Grand potential of free fermions on a two-dimensional net with coordination 3, 4 and 5 at T = 1/4

The infinite net has sites A to E in each cell (r₁,r₂). The bonds are A–B, A–B(1,0), A–E(0,−1), B–C, B–C(−1,0), B–D, C–D, C–D(1,0), C–E, D–E, D–E(−1,0) and their translates, where a bare letter means cell 0. Spinless fermions hop with the one-particle matrix h, whose elements are −1 on every bond, at zero chemical potential. With Boltzmann's constant 1, bound W = −T ln 2 − Ω, where Ω is the grand potential per site.

Bounds are rounded outwards (lower ones down, upper ones up), and the gaps between them come from the printed numbers.

Over h's eigenvalues ε, Ω = ⟨ε⟩/2 − T⟨ln 2cosh(ε/2T)⟩. So W is the mean of g(x) = (1/4) ln cosh(2√x) over the spectrum of x = h². As a sum of T ln(1 + x/ν²) over Matsubara frequencies ν, g has derivatives of alternating sign. The largest absolute row sum of h is 5, so x ≤ 25.

Summing the squares in a row of hᵏ gives the diagonal of h²ᵏ.
At A, h²: 3×1² = 3; h⁴: 3² + 2² + 9×1² = 22; h⁶: 2×8² + 6² + 4² + 2×3² + 10×2² + 8×1² = 246.
At B, h²: 5×1² = 5; h⁴: 5² + 5×2² + 6×1² = 51; h⁶: 2×12² + 11² + 2×8² + 2×5² + 3×4² + 2×3² + 7×2² + 6×1² = 687.
At C, h²: 5×1² = 5; h⁴: 5² + 6×2² + 7×1² = 56; h⁶: 2×12² + 2×11² + 10² + 8² + 4×4² + 4×3² + 3×2² + 8×1² = 814.
At D, h²: 5×1² = 5; h⁴: 5² + 5×2² + 8×1² = 53; h⁶: 3×11² + 2×10² + 8² + 2×5² + 2×4² + 4×3² + 3×2² + 8×1² = 765.
At E, h²: 4×1² = 4; h⁴: 4² + 3×2² + 8×1² = 36; h⁶: 3×10² + 6² + 6×4² + 9×2² + 6×1² = 474.

For k = 0, 1, …, the moments mₖ = ⟨xᵏ⟩ begin 1, 22/5, 218/5, 2986/5, 9450, 802522/5, 14169554/5, 256176614/5. The means of (25 − x)xᵏ begin 103/5, 332/5, 2464/5, 5480, 378728/5, 5893496/5.

A Gauss, Radau or Lobatto rule replaces the spectrum by a few weighted nodes with the same moments up to order K, fixing none, one or both ends of x's range as nodes. The others are the roots of a polynomial that is orthogonal under the weight which vanishes at those ends. The rule integrates a Hermite interpolant of g, whose remainder has one sign, so rules with a node at 0 give lower bounds and the others upper bounds.
K = 1: Lobatto gives (103/125) g(0) + (22/125) g(25), so W ≥ 0.409.
   Gauss gives g(22/5), so W ≤ 0.876.
K = 2: Radau gives (303/545) g(0) + (242/545) g(109/11), so W ≥ 0.621.
   Radau gives 0.94597 g(332/103) + 0.05403 g(25) ≈ 0.6854 + 0.1257, so W ≤ 0.812.
K = 3: Lobatto gives 0.4661 g(0) + 0.5090 g(616/83) + 0.02490 g(25) ≈ 0 + 0.605 + 0.058, so W ≥ 0.663.
   Gauss, from the roots of 101x² − 1689x + 3028, gives 0.813439 g(2.04216) + 0.18656 g(14.681) ≈ 0.44093 + 0.32508, so W ≤ 0.767.
K = 4: Radau, from the roots of 2271x² − 48569x + 173038, gives 0.3372 g(0) + 0.5489 g(4.517) + 0.1139 g(16.87) ≈ 0 + 0.488 + 0.214, so W ≥ 0.702.
   Radau, from the roots of 17946x² − 250519x + 378188, gives 0.75862 g(1.722) + 0.23044 g(12.238) + 0.010944 g(25) ≈ 0.3673 + 0.3631 + 0.0255, so W ≤ 0.756.
K = 5: Lobatto, from the roots of 94547x² − 1819503x + 5700806, gives 0.3032 g(0) + 0.5551 g(3.940) + 0.1371 g(15.30) + 0.004593 g(25) ≈ 0 + 0.4548 + 0.2444 + 0.0107, so W ≥ 0.709.
   Gauss, from the roots of 29175x³ − 771831x² + 4695884x − 4433368, gives 0.6163 g(1.153) + 0.3014 g(7.334) + 0.082286 g(17.968) ≈ 0.2262 + 0.3559 + 0.1601, so W ≤ 0.743.

Gaps are relative to the last row's midpoint, W ≈ 0.730, and some odd K are skipped.
K | W ≥ | W ≤ | gap/W
6 | 0.720 | 0.740 | 2.7%
7 | 0.723 | 0.736 | 1.8%
8 | 0.7267 | 0.7342 | 1.0%
10 | 0.7289 | 0.7320 | 0.42%
12 | 0.7296 | 0.7311 | 0.21%
14 | 0.72996 | 0.73054 | 0.079%
16 | 0.73008 | 0.73034 | 0.036%
18 | 0.73013 | 0.73025 | 0.016%
20 | 0.730157 | 0.730209 | 0.0071%
These rules and 20 exact moments took 0.3 s. The high-temperature series begins 11/5 − 218/15 + 47776/225 − 4080 ≈ −3880, with growing terms. Over a range of T, K = 8 gives:
T | W ≥ | W ≤
1 | 0.421990 | 0.421995
1/2 | 0.59862 | 0.59927
1/4 | 0.7267 | 0.7342
1/8 | 0.797 | 0.817
1/16 | 0.832 | 0.860

The derivatives of ½√x tanh(√x/2T) and of √x alternate too. At K = 20, the first gives the energy −0.87774 ≤ ⟨H − μN⟩ ≤ −0.87736 per site, hence for the entropy s = (⟨H − μN⟩ − Ω)/T, 0.1028 ≤ s ≤ 0.1046. The second gives −0.8929 ≤ Ω ≤ −0.8858 at T = 0.